Stacking of close-packed layers, with J₁, J₂, J₃, J₅ and K

An infinite stack of close-packed layers has each layer in position A, B or C, unlike the one below. Let σᵢ = +1 if the step to layer i is A→B, B→C or C→A, and −1 otherwise. The energy is the sum over i of w = −J₁σᵢ₋₁σᵢ − J₂σᵢ₋₂σᵢ − J₃σᵢ₋₃σᵢ − J₅σᵢ₋₅σᵢ − Kσᵢ₋₄σᵢ₋₃σᵢ₋₁σᵢ. Bound the least energy per layer, E₀, over all sequences, for (J₁, J₂, J₃, J₅, K) = (1, −1, −1, −2, −1), (−3, 1, −2, 2, −1) and (2, 1, −1, 1, −2).

Call a layer h if its two neighbours have the same position, and c otherwise. Then σ changes sign exactly at the h layers, so the letters fix every term. A sequence is a walk v → v′ on 16 states, the last four symbols, and w(x) is the cost of appending x. For any function u, u(v′) − u(v) telescopes, so E₀ ≥ min [w + u(v′) − u(v)] over all steps. Any cycle's mean cost is an upper bound, and the best u reaches the minimum mean cycle.

For (1, −1, −1, −2, −1), no step is cheaper than appending c to hhch, so E₀ ≥ −1 − 1 − 1 − 2 − 1 = −6. Howard's policy iteration chooses one step p from each state, at first the cheapest. It keeps the best cycle, reroutes the states that miss it, and solves u(v) = w − (cycle mean) + u(v′) along p. The next round takes the steps of least w + u(v′). The table gives each round's p, after rerouting, and its u.

v | w(c) | w(h) | p₁ | u₁ | p₂ | u₂ | p₃ | u₃
cccc | 4 | −4 | h | 0 | h | 0 | h | 0
ccch | −4 | 4 | c | 8/5 | c | 8/5 | c | 8/5
cchc | −2 | 2 | c | 16/5 | c | 16/5 | c | 16/5
cchh | 2 | −2 | h | 16/5 | h | 16/5 | h | 16/5
chcc | −2 | 2 | c | 14/5 | c | 14/5 | c | 14/5
chch | −2 | 2 | c | 38/5 | c | 38/5 | c | 38/5
chhc | 0 | 0 | c | 42/5 | h | 6 | h | 6
chhh | −4 | 4 | c | 14/5 | c | 14/5 | c | 14/5
hccc | 0 | 0 | c | 12/5 | c | 12/5 | c | 12/5
hcch | 0 | 0 | c | 28/5 | c | 28/5 | c | 28/5
hchc | 2 | −2 | c | 36/5 | c | 36/5 | c | 36/5
hchh | −2 | 2 | c | 44/5 | h | 36/5 | c | 32/5
hhcc | 2 | −2 | h | 6 | h | 6 | h | 6
hhch | −6 | 6 | c | 18/5 | c | 18/5 | c | 18/5
hhhc | −4 | 4 | c | 22/5 | c | 22/5 | c | 22/5
hhhh | 0 | 0 | c | 34/5 | c | 34/5 | c | 34/5

Gaps are relative to the full range of the energy per layer, from the minimum to the maximum mean cycle, 32/5.
Round 1: repeating (hcccc) = 10H gives E₀ ≤ −12/5. The worst step, chhc → hhch, gives E₀ ≥ 18/5 − 42/5 = −24/5, a gap of 38%.
Round 2: repeating (hcccc) = 10H gives E₀ ≤ −12/5. The worst step, hchh → chhc, gives E₀ ≥ −2 + 6 − 36/5 = −16/5, a gap of 13%.
Round 3: repeating (hcccc) = 10H gives E₀ ≤ −12/5. Take u = u₃. Then no excess Δ = w + u(v′) − u(v) + 12/5 is negative:

v | u | Δ(c) | Δ(h)
cccc | 0 | 32/5 | 0
ccch | 8/5 | 0 | 8
cchc | 16/5 | 0 | 44/5
cchh | 16/5 | 36/5 | 0
chcc | 14/5 | 0 | 36/5
chch | 38/5 | 0 | 16/5
chhc | 6 | 12/5 | 0
chhh | 14/5 | 0 | 52/5
hccc | 12/5 | 0 | 8/5
hcch | 28/5 | 0 | 0
hchc | 36/5 | 0 | 4/5
hchh | 32/5 | 0 | 4/5
hhcc | 6 | 4/5 | 0
hhch | 18/5 | 0 | 56/5
hhhc | 22/5 | 0 | 28/5
hhhh | 34/5 | 0 | 12/5

Δ vanishes along ccch → cchc → chcc → hccc → cccc → ccch, which repeats (cccch), the polytype 10H with layers ABCABCBACB, so E₀ = (J₃ + 5J₅ − 3J₁ − J₂ − K)/5 = −12/5. The only other such cycle, (cchhh) = 10H, shares no state with it, so there is no residual entropy. Now vary J₃ alone. As E₀ is concave, certificates at the crossings and limits (not shown) prove the whole table.

a ground state | E₀ | range
(h) = 2H | 1 + J₃ | J₃ ≤ −5
(ccch) = 8H | (J₃ − 3)/2 | −5 ≤ J₃ ≤ −7/3
(cccch) = 10H | (J₃ − 11)/5 | −7/3 ≤ J₃ ≤ 0
(chchh) = 10H | (−11 − 3J₃)/5 | 0 ≤ J₃ ≤ 19/3
(chh) = 9R | (1 − 3J₃)/3 | J₃ ≥ 19/3

For (−3, 1, −2, 2, −1), no step is cheaper than appending h to hchh, so E₀ ≥ −3 − 1 − 2 − 2 − 1 = −9.

v | w(c) | w(h) | p₁ | u₁ | p₂ | u₂ | p₃ | u₃
cccc | 3 | −3 | h | −8 | h | −14/5 | h | −14/5
ccch | 5 | −5 | h | −8 | h | −16/5 | h | −16/5
cchc | 3 | −3 | h | −2 | h | −4/5 | h | −4/5
cchh | 5 | −5 | h | −6 | h | −8/5 | h | −8/5
chcc | 5 | −5 | h | −6 | h | −4/5 | h | −4/5
chch | −1 | 1 | c | −2 | h | −6/5 | h | −6/5
chhc | −3 | 3 | c | −2 | h | 6/5 | c | −2
chhh | 7 | −7 | h | −4 | h | 0 | h | 0
hccc | 7 | −7 | h | −12 | h | −34/5 | h | −34/5
hcch | 1 | −1 | h | −4 | h | 4/5 | h | 4/5
hchc | −1 | 1 | c | −4 | c | 8/5 | c | 8/5
hchh | 9 | −9 | h | −10 | h | −28/5 | h | −28/5
hhcc | 1 | −1 | h | −2 | c | −12/5 | c | −12/5
hhch | 3 | −3 | h | −10 | h | −26/5 | h | −26/5
hhhc | 1 | −1 | h | −8 | h | −14/5 | h | −14/5
hhhh | 3 | −3 | h | 0 | c | 18/5 | c | 18/5

Gaps are relative to the full range, 34/5.
Round 1: repeating (h) = 2H gives E₀ ≤ −3. The worst step, hhcc → hccc, gives E₀ ≥ 1 − 12 + 2 = −9, a gap of 88%.
Round 2: repeating (hchhh) = 15R gives E₀ ≤ −17/5. The worst step, chhc → hhcc, gives E₀ ≥ −3 − 12/5 − 6/5 = −33/5, a gap of 47%.
Round 3: repeating (hchhh) = 15R gives E₀ ≤ −17/5. Take u = u₃. Then no excess Δ = w + u(v′) − u(v) + 17/5 is negative:

v | u | Δ(c) | Δ(h)
cccc | −14/5 | 32/5 | 0
ccch | −16/5 | 54/5 | 0
cchc | −4/5 | 32/5 | 0
cchh | −8/5 | 8 | 0
chcc | −4/5 | 12/5 | 0
chch | −6/5 | 26/5 | 0
chhc | −2 | 0 | 16/5
chhh | 0 | 38/5 | 0
hccc | −34/5 | 72/5 | 0
hcch | 4/5 | 14/5 | 0
hchc | 8/5 | 0 | 8/5
hchh | −28/5 | 16 | 0
hhcc | −12/5 | 0 | 28/5
hhch | −26/5 | 66/5 | 0
hhhc | −14/5 | 24/5 | 0
hhhh | 18/5 | 0 | 2/5

Δ vanishes along hhhh → hhhc → hhch → hchh → chhh → hhhh, which repeats (chhhh), the polytype 15R with layers ABCBCBCACACABAB, so E₀ = (3J₁ − J₂ − J₃ − 5J₅ − K)/5 = −17/5. No other cycle ties. A cheapest fault, …(chhhh) h (chhhh)…, pays 2/5 on hhhh → hhhh. Now vary K alone.

a ground state | E₀ | range
(ccchhh) = 12H | (3K − 1)/3 | K ≤ −35/6
(ccchhhh) = 7H | (5K − 14)/7 | −35/6 ≤ K ≤ −7/4
(chhhh) = 15R | (−18 − K)/5 | −7/4 ≤ K ≤ −1/2
(h) = 2H | −4 − K | K ≥ −1/2

For (2, 1, −1, 1, −2), no step is cheaper than appending c to chhc, so E₀ ≥ −2 − 1 − 1 − 1 − 2 = −7.

v | w(c) | w(h) | p₁ | u₁ | p₂ | u₂
cccc | −1 | 1 | h | 10/3 | h | 18/5
ccch | 1 | −1 | h | 0 | h | 0
cchc | −1 | 1 | c | 2 | h | 2
cchh | 1 | −1 | h | −4/3 | c | −8/5
chcc | −3 | 3 | c | 2/3 | c | 6/5
chch | −5 | 5 | c | −8/3 | c | −8/5
chhc | −7 | 7 | c | −6 | c | −26/5
chhh | −1 | 1 | c | −8/3 | c | −8/5
hccc | 1 | −1 | h | 4/3 | h | 8/5
hcch | −1 | 1 | c | 10/3 | h | 2
hchc | −3 | 3 | c | 0 | c | 4/5
hchh | 3 | −3 | h | −10/3 | h | −2
hhcc | −5 | 5 | c | −4/3 | c | −4/5
hhch | −3 | 3 | c | −2/3 | c | 2/5
hhhc | −5 | 5 | c | −4 | c | −16/5
hhhh | −3 | 3 | c | −14/3 | c | −18/5

Gaps are relative to the full range, 104/15.
Round 1: repeating (hhccch) = 12H gives E₀ ≤ −7/3. A worst step, cchc → chch, gives E₀ ≥ 1 − 8/3 − 2 = −11/3, a gap of 19%.
Round 2: repeating (hccch) = 5H gives E₀ ≤ −13/5. Take u = u₂. Then no excess Δ = w + u(v′) − u(v) + 13/5 is negative:

v | u | Δ(c) | Δ(h)
cccc | 18/5 | 8/5 | 0
ccch | 0 | 28/5 | 0
cchc | 2 | 4/5 | 0
cchh | −8/5 | 0 | 8/5
chcc | 6/5 | 0 | 32/5
chch | −8/5 | 0 | 36/5
chhc | −26/5 | 0 | 76/5
chhh | −8/5 | 0 | 8/5
hccc | 8/5 | 28/5 | 0
hcch | 2 | 8/5 | 0
hchc | 4/5 | 0 | 16/5
hchh | −2 | 12/5 | 0
hhcc | −4/5 | 0 | 52/5
hhch | 2/5 | 0 | 16/5
hhhc | −16/5 | 0 | 56/5
hhhh | −18/5 | 0 | 28/5

Δ vanishes along cchh → chhc → hhcc → hccc → ccch → cchh, which repeats (ccchh), the polytype 5H with layers ABCAB, so E₀ = (3K − J₁ − J₂ − J₃ − 5J₅)/5 = −13/5. No other cycle ties. A cheapest fault, …(ccchh) hccchh (ccchh)…, pays 8/5 on cchh → chhh. Now vary J₃ alone.

a ground state | E₀ | range
(cch) = 6H | (4 + 3J₃)/3 | J₃ ≤ −13/3
(cchch) = 15R | (3J₃ − 2)/5 | −13/3 ≤ J₃ ≤ −7/2
(ccchhhh) = 7H | (J₃ − 14)/7 | −7/2 ≤ J₃ ≤ −7/3
(ccchh) = 5H | (−14 − J₃)/5 | −7/3 ≤ J₃ ≤ 1
(c) = 3C | −2 − J₃ | J₃ ≥ 1